Weighted Anderson clusters for the spin-1 Heisenberg comb with biquadratic exchange

Each cell n ∈ ℤ has spins aₙ and bₙ of length 1 (ħ = 1), and

H = Σₙ [aₙ·aₙ₊₁ + 0.5 aₙ·bₙ − 2 (aₙ·aₙ₊₁)² − (aₙ·bₙ)²].

Bound the ground-state energy per cell, e, by sharing each coupling among its copies in a finite cluster, equally and then optimally.

Gaps come from the printed, rounded bounds.

If the translates of K add up to H, then e is at least K's lowest level. All bounds are verified and rounded outwards. On the consecutive sites a₁, b₁, a₂, equal shares give

K = a₁·a₂ + (1/2) a₁·b₁ − 2 (a₁·a₂)² − (a₁·b₁)².

For total spin 1, with a₁ + b₁ of length 0, 1 or 2, the matrix is [[−23/3, −4√3/3, −2√5/3], [−4√3/3, −6, −5√15/6], [−2√5/3, −5√15/6, −22/3]]. The sectors of K begin at −4.5 for total spin 0 (1 multiplet), −11.696 for 1 (3), −(6 + √3)/2 ≈ −3.866 for 2 (2) and −1.5 for 3 (1). The lowest is a root of 4λ³ + 84λ² + 513λ + 909. So e ≥ −11.696.

On the consecutive sites a₁, b₁, a₂, b₂, a₃ (written a₁…a₃), equal shares give

K = (1/2) (a₁·a₂ + a₂·a₃) + (1/4) (a₁·b₁ + a₂·b₂) − (a₁·a₂)² − (a₂·a₃)² − (1/2) [(a₁·b₁)² + (a₂·b₂)²].

The lowest sectors of K begin at −8.607 for total spin 0 (6 multiplets), −10.240 for 1 (15), −9.067 for 2 (15) and −8.700 for 3 (10). So e ≥ −10.240.

The lowest multiplet has ⟨a₁·a₂⟩ = −0.86 and ⟨a₂·a₃⟩ = −1.67; ⟨a₁·b₁⟩ = −1.75 and ⟨a₂·b₂⟩ = −0.61; ⟨(a₁·a₂)²⟩ = 2.26 and ⟨(a₂·a₃)²⟩ = 3.41; ⟨(a₁·b₁)²⟩ = 3.53 and ⟨(a₂·b₂)²⟩ = 1.92. To first order, moving part of a positive coupling to a copy with a higher mean, or of a negative coupling to a copy with a lower mean, raises the level, though the joint optimum need not follow this for every copy. Optimizing and rounding gives

K = 0.6 a₁·a₂ + 0.4 a₂·a₃ − 0.1 a₁·b₁ + 0.6 a₂·b₂ − 0.9 (a₁·a₂)² − 1.1 (a₂·a₃)² − 0.2 (a₁·b₁)² − 0.8 (a₂·b₂)².

The lowest sectors of K begin at −8.147 for total spin 0, −9.7205 for 1, −9.513 for 2 and −9.622 for 3. So e ≥ −9.721. This cluster's −9.704 in the table below uses the shares before rounding.

Matrix-product states of bond dimension χ give e ≤ −8.540 (χ = 2), −9.138 (χ = 4), −9.198 (χ = 8), −9.234 (χ = 16), −9.249 (χ = 32) and −9.251 (χ = 48). For 8 of the 13 clusters tried, picked by their results, the table has the lower bound with equal shares, that level's total spin, and the bound with optimized shares. A gap is the distance to −9.251 as a fraction of that bound's depth below the infinite-temperature energy of −4.

cluster | spins | states | equal shares | total spin | gap | optimized | gap | time
a₁b₁a₂ | 3 | 27 | −11.696 | 1 | 47% | −11.696 | 47% | 0.01 s
a₁…b₂ | 4 | 81 | −11.696 | 0 | 47% | −11.696 | 47% | 0.01 s
a₁…a₃ | 5 | 243 | −10.240 | 1 | 19% | −9.704 | 8.6% | 0.06 s
a₁…b₃ | 6 | 729 | −10.104 | 0 | 16% | −9.700 | 8.6% | 0.1 s
a₁…a₄ | 7 | 2187 | −9.959 | 1 | 13% | −9.576 | 6.2% | 0.3 s
a₁…b₄ | 8 | 6561 | −9.881 | 0 | 12% | −9.569 | 6.1% | 2 s
a₁…a₅ | 9 | 19683 | −9.769 | 1 | 9.9% | −9.427 | 3.4% | 5 s
b₁…b₅ | 9 | 19683 | −9.881 | 1 | 12% | −9.569 | 6.1% | 9 s

So −9.427 ≤ e ≤ −9.251. The lower bound comes from the row a₁…a₅, by a separate certificate that is not printed. Optimized, a₁…a₃ already beats the −9.769 of nine spins with equal shares. On a₁…a₄ optimizing gains 0.383. With the rest kept equal, reweighting aₙ·aₙ₊₁ alone recovers 65% of the unrounded gain; aₙ·bₙ alone, 29%; (aₙ·aₙ₊₁)² alone, 64%; (aₙ·bₙ)² alone, 31% (separate gains need not add up).

On a₁…a₅, the rounded shares below, listed from left to right, prove e ≥ −9.437. This cluster's −9.427 in the table above uses the shares before rounding. At the optimum, some state of the lowest level gives all copies of a term one mean. The means are uncertified.

term | copies' means at equal shares | new shares | common mean at the optimum | trial state
aₙ·aₙ₊₁ | −1.14, −1.00, −0.77, −1.71 | 0.07, 0.47, 0.47, −0.01 | −1.134 | −1.026
aₙ·bₙ | −1.53, −1.22, −1.45, −0.67 | −0.04, 0.22, 0.1, 0.22 | −1.214 | −1.308
(aₙ·aₙ₊₁)² | 2.62, 2.41, 2.12, 3.45 | −0.38, −0.63, −0.6, −0.39 | 2.538 | 2.412
(aₙ·bₙ)² | 3.18, 2.67, 2.99, 1.97 | −0.05, −0.28, −0.42, −0.25 | 2.610 | 2.748

Periodic rings have the uncertified energies per cell −8.9341 for 3 cells (above [−9.427, −9.251]), −9.4610 for 4 (below) and −9.1386 for 5 (above).

With coupling J on (aₙ·bₙ)², the cluster a₁…a₃ has these rounded best shares. The upper bounds use χ ≤ 16.

J | equal-share bound | shares of aₙ·aₙ₊₁ | aₙ·bₙ | (aₙ·aₙ₊₁)² | (aₙ·bₙ)² | e ≥ | e ≤
−0.25 | −8.319 | 0.5, 0.5 | 0, 0.5 | −1, −1 | 0, −0.25 | −8.022 | −7.501
−0.5 | −8.932 | 0.5, 0.5 | 0, 0.5 | −1, −1 | 0, −0.5 | −8.530 | −8.024
−1.5 | −11.661 | 0.7, 0.3 | −0.3, 0.8 | −0.9, −1.1 | −0.4, −1.1 | −11.095 | −10.752
−2 | −13.203 | 0.7, 0.3 | −0.4, 0.9 | −0.9, −1.1 | −0.5, −1.5 | −12.688 | −12.468